Six strictly correlated electrons in a row of three model atoms

On a continuous line, the density ρ is a sum of normalized peaks, with weights 2 for exp(−2|x|), 0.5 for exp(−3|x − 3|) and 3.5 for exp(−2|x − 5|). Pairs at distance d repel with w = 1/d. V is the least mean repulsion of any plan, a joint distribution of the six positions with density ρ.

Bounds on the repulsion are rounded outwards (lower ones down, upper ones up). Gaps come from the printed numbers.

Let N(x) be the mean number to the left of x. For falling, convex w, Seidl's plan is optimal (Colombo, De Pascale and Di Marino): draw t uniformly from (0, 1), and put the electrons where N(x) = t, t + 1, t + 2, t + 3, t + 4 and t + 5. It keeps the count in every interval as steady as whole numbers allow. Here the electrons' territories meet at x = 0.00, 2.02, 4.38, 4.92 and 5.28.

To bound its energy, cut t into K equal slices. Since w is convex, a pair's mean repulsion in a slice is at least w at its mean distance (Jensen), and at most the chord of w there, drawn across all distances that the positions' ranges allow (w at the least, if they are unbounded). For K = 5, with the chords from unrounded positions:
t | ranges of the positions | mean positions | repulsion ≥ | ≤
0 to 0.2 | −∞ to −0.80, 0.00 to 0.11, 2.02 to 2.89, 4.38 to 4.54, 4.92 to 4.99, 5.28 to 5.39 | −1.305, 0.054, 2.596, 4.465, 4.955, 5.334 | 9.64 | 10.67
0.2 to 0.4 | −0.80 to −0.46, 0.11 to 0.26, 2.89 to 3.18, 4.54 to 4.67, 4.99 to 5.04, 5.39 to 5.54 | −0.612, 0.180, 3.030, 4.609, 5.015, 5.460 | 10.47 | 10.91
0.4 to 0.6 | −0.46 to −0.26, 0.26 to 0.46, 3.18 to 3.70, 4.67 to 4.77, 5.04 to 5.11, 5.54 to 5.74 | −0.350, 0.350, 3.424, 4.720, 5.078, 5.630 | 10.73 | 11.26
0.6 to 0.8 | −0.26 to −0.11, 0.46 to 0.80, 3.70 to 4.13, 4.77 to 4.85, 5.11 to 5.19, 5.74 to 6.08 | −0.180, 0.611, 3.940, 4.811, 5.149, 5.891 | 10.72 | 11.34
0.8 to 1 | −0.11 to 0.00, 0.80 to 2.02, 4.13 to 4.38, 4.85 to 4.92, 5.19 to 5.28, 6.08 to ∞ | −0.054, 1.229, 4.265, 4.888, 5.233, 6.585 | 9.88 | 11.43

Averaging over the slices, with the last upper bound standing for V in gap/V:
K | V ≥ | V ≤ | gap/V | time
1 | 9.5 | no bound | – | 0.02 s
2 | 10.0 | 15.7 | 55% | 0.02 s
5 | 10.288 | 11.122 | 8.0% | 0.05 s
20 | 10.360 | 10.428 | 0.66% | 0.2 s
100 | 10.3667 | 10.3718 | 0.049% | 0.9 s
500 | 10.36725 | 10.36777 | 0.0050% | 4 s

The dual certificate is the Kantorovich potential u, whose slope at x is the leftward force from the other electrons when one is at x. With u(−∞) = 0, uncertified and from unrounded positions:
x | ρ | N(x) | the others | u′ | u
−2 | 0.037 | 0.018 | 0.0, 2.2, 4.4, 4.9, 5.3 | 0.37 | 1.18
−1 | 0.27 | 0.135 | 0.1, 2.8, 4.5, 5.0, 5.4 | 1.03 | 1.79
0 | 2.0 | 1.000 | −4.6, 2.0, 4.4, 4.9, 5.3 | 0.33 | 3.44
1 | 0.27 | 1.866 | −0.1, 4.2, 4.9, 5.2, 6.3 | −0.62 | 2.21
2 | 0.083 | 1.998 | 0.0, 4.4, 4.9, 5.3, 8.5 | 0.16 | 2.06
3 | 0.82 | 2.280 | −0.6, 0.2, 4.6, 5.0, 5.4 | 0.61 | 2.40
4 | 0.51 | 2.724 | −0.2, 0.6, 4.8, 5.2, 5.9 | 2.35 | 3.62
5 | 3.5 | 4.249 | −0.7, 0.1, 3.0, 4.6, 5.4 | −0.33 | 8.70
6 | 0.47 | 5.763 | −0.1, 0.7, 4.1, 4.8, 5.2 | −2.54 | 3.18
7 | 0.064 | 5.968 | 0.0, 1.6, 4.3, 4.9, 5.3 | −0.76 | 1.78

Moving the peaks, with their shapes fixed (K = 200):
centres | V ≥ | V ≤
0, 1.5, 2.5 | 13.5027 | 13.5049
0, 2.25, 3.75 | 11.3592 | 11.3612
0, 4.5, 7.5 | 9.4510 | 9.4528
0, 6, 10 | 9.0180 | 9.0199